Frustrating spins 1 and 3/2 on an 8-site fragment of the face-centred cubic lattice

Sites 1, 2, 7, 8 have spin s = 3/2; sites 3, 4, 5, 6 have spin s = 1. H = Σ J Sᵢ·Sⱼ over 15 bonds:
J = 3 on 2–4, 2–6, 3–7, 5–7
J = 1 on 1–2, 1–7, 2–8, 7–8
J = x on 1–3, 1–5, 2–7, 3–5, 4–6, 4–8, 6–8
As x rises from 0, bound the first point x* at which the ground state's total spin changes.

Bounds are rounded outwards (lower ones down, upper ones up), and the intercepts and slopes of the states' lines are rounded up. Percentages come from the printed bounds.

Write H = A + xB. For x ≤ 0, Lieb–Mattis applies to the sublattices {1,3,4,5,6,8} and {2,7}, of spins 2×3/2 + 4×1 = 7 and 2×3/2 = 3, so S = 4. Let E be the lowest energy with S = 4, and F that of the other 10 sectors. Certified diagonalization (0.5 s) gives, at x = 0:
S | multiplets | energy ≥ | slope ⟨B⟩ ≤
0 | 168 | −27.001 | 1.251
1 | 451 | −27.918 | 2.565
2 | 601 | −29.553 | 4.420
3 | 598 | −31.620 | 6.273
4 | 482 | −33.699 | 8.982
5 | 322 | −26.678 | 9.340
6 | 178 | −18.717 | 8.790
7 | 80 | −9.074 | 9.532
The 3 sectors left out have energy ≥ 1.447.

Split B into solvable pieces, with S(…) summing spins:
  0.5 S(1,3,5)² ≥ 0.5×(1/2)×(3/2) = 0.375; likewise S(4,6,8)²
  S₂·S₇ ≥ −(3/2)×(3/2 + 1) = −3.75
Subtract the squares' s(s+1) terms, 1×3.75 + 2×2 = 7.75. So B ≥ 2×0.375 − 3.75 − 7.75 = −10.75. By Weyl, F ≥ −31.62 − 10.75x while E's state at x = 0 gives E ≤ −33.698 + 8.982x, so x* ≥ 2.078/19.732 ≥ 0.105.

E and F are concave, so they lie above their chords and below their states' lines ⟨A⟩ + x⟨B⟩. The spin holds while one of E's lines is under F's chords, and has changed once one of F's lines is under E's chords. A coarse scan first finds the spin changed at x = 0.5, so start there.
x = 0.5: E ≥ −29.457 with line −33.339 + 7.766x, and F ≥ −29.573 (S = 3) with line −30.944 + 2.744x.
  −33.339 + 7.766x minus F's chord is −1.719 at 0 and 0.117 at 0.5, so x* ≥ 0.5×1.719/1.836 ≥ 0.468.
  −30.944 + 2.744x minus E's chord is 2.755 at 0 and −0.115 at 0.5, so x* ≤ 0.5×2.755/2.87 ≤ 0.480.
x = 0.475: E ≥ −29.6523 with line −33.3879 + 7.8648x, and F ≥ −29.643 (S = 3) with line −31.0114 + 2.8809x.
  [0, 0.475] is safe: at worst, at 0.475, −29.652 < −29.643.
  −33.3879 + 7.8648x minus F's chord is −0.00912 at 0.475 and 0.1175 at 0.5, so x* ≥ 0.475 + 0.025×0.00912/0.12662 ≥ 0.4768.
  −31.0114 + 2.8809x minus E's chord is 0.0093275 at 0.475 and −0.11395 at 0.5, so x* ≤ 0.475 + 0.025×0.0093275/0.1232775 ≤ 0.4769.

So 0.4768 ≤ x* ≤ 0.4769. The width is 0.021% of the lower end, and Weyl's bound reached 22% of that end. To first order in x, S = 3 would cross at (−31.62 + 33.699)/(8.982 − 6.273) ≈ 0.767. Classical spins start to cant near 0.451. Further diagonalization finds a ground state with S = 3 at x = 0.478 and 0.5; S = 0 at x = 1, 1.5, 2, 3, 5 and 10.